Is there a bond in the 3dσ state of BHe⁶⁺?

An electron in ℝ³ has H = −½Δ − 5/r_A − 2/r_B in atomic units, with A and B fixed R apart. In ξ = (r_A+r_B)/R and η = (r_B−r_A)/R, the level that becomes 3d in the united atom, 3dσ, has axial angular momentum m = 0, no node in ξ and 2 nodes in η. With its energy E(R), does W = E + 10/R have a well, or dip under its limit at infinite R?

Bounds are rounded outwards (lower ones down, upper ones up), with distances after "good to" rounded up. The percentage and the limit on t come from the printed numbers, and are rounded down.

1sσ, 2pσ and 3dσ never cross, so at large R they end at −25/2 (n = 1 on A), −25/8 (n = 2 on A) and −2 (n = 1 on B), 3dσ with parabolic numbers n₁ = 0, n₂ = 0. There W ≈ −2 + 5/R (uncertified), which repels at long range through the charges 5 and 1 of the fragments.

With E = −2p²/R², 2r_Ar_B(H−E) is the sum of X = −∂(ξ²−1)∂ + p²(ξ²−1) − 7Rξ on ξ > 1 and Y = −∂(1−η²)∂ + p²(1−η²) − 3Rη on |η| < 1. X's lowest eigenvalue α and Y's third β grow with p and cancel at the level, so 3dσ lies above a trial energy exactly when α + β > 0 there. On Laguerre and Legendre series, X and Y are diagonal plus a sum of squares. Dropping the squares beyond a cut gives exact floors under α and β, and zeroing the coefficients beyond it gives ceilings. At R = 25, cuts at N Laguerre and L Legendre terms give:
N | L | W ≥ | W ≤ | above −2?
2 | 8 | −20.104 | −1.196 | undecided
2 | 10 | −10.830 | −1.636 | undecided
2 | 12 | −3.548 | −1.768 | undecided
2 | 14 | −1.833 | −1.794 | yes
2 | 16 | −1.804 | −1.799 | yes
2 | 18 | −1.801 | −1.799 | yes

By the virial theorem the product RE falls as R grows, with slope −⟨−½Δ⟩. So a floor under E at R keeps W ≥ −2 inwards as far as (RE + 10)/(−2). From R = 25:
E(25) ≥ −2.21, so RW ≥ 25×(−2.21) + 10 = −45.25, good to 22.7.
E(22.7) ≥ −2.23, so RW ≥ 22.7×(−2.23) + 10 = −40.621, good to 20.4.
E(20.4) ≥ −2.25, so RW ≥ 20.4×(−2.25) + 10 = −35.9, good to 18.
E(18) ≥ −2.28, so RW ≥ 18×(−2.28) + 10 = −31.04, good to 15.6.
E(15.6) ≥ −2.33, so RW ≥ 15.6×(−2.33) + 10 = −26.348, good to 13.2.
E(13.2) ≥ −2.38, so RW ≥ 13.2×(−2.38) + 10 = −21.416, good to 10.8.
E(10.8) ≥ −2.47, so RW ≥ 10.8×(−2.47) + 10 = −16.676, good to 8.4.
E(8.4) ≥ −2.6, so RW ≥ 8.4×(−2.6) + 10 = −11.84, good to 6.
E(6) ≥ −2.84, so RW ≥ 6×(−2.84) + 10 = −7.04, good to 3.6.
E(3.6) ≥ −3.41, so RW ≥ 3.6×(−3.41) + 10 = −2.276, good to 1.2.
E(1.2) ≥ −3.44, so RW ≥ 1.2×(−3.44) + 10 = 5.872, which isn't negative.
These 11 steps (60 ms) prove W ≥ −2 for all R ≤ 25. They exclude neither a well above −2 nor one beyond 25. The 5/R alone would allow steps of 5/2 ≈ 2.5; the first is 2.3, and the shortest but the last 2.3.

At R = 25, E ≤ −2.2000 lies at least 0.2 under −2, which is at least 50% of the repulsion 10/25. Multiplying both charges by t and dividing R by t multiplies E by t² and the repulsion by t³, so 3dσ would dip under its limit for t < 0.5.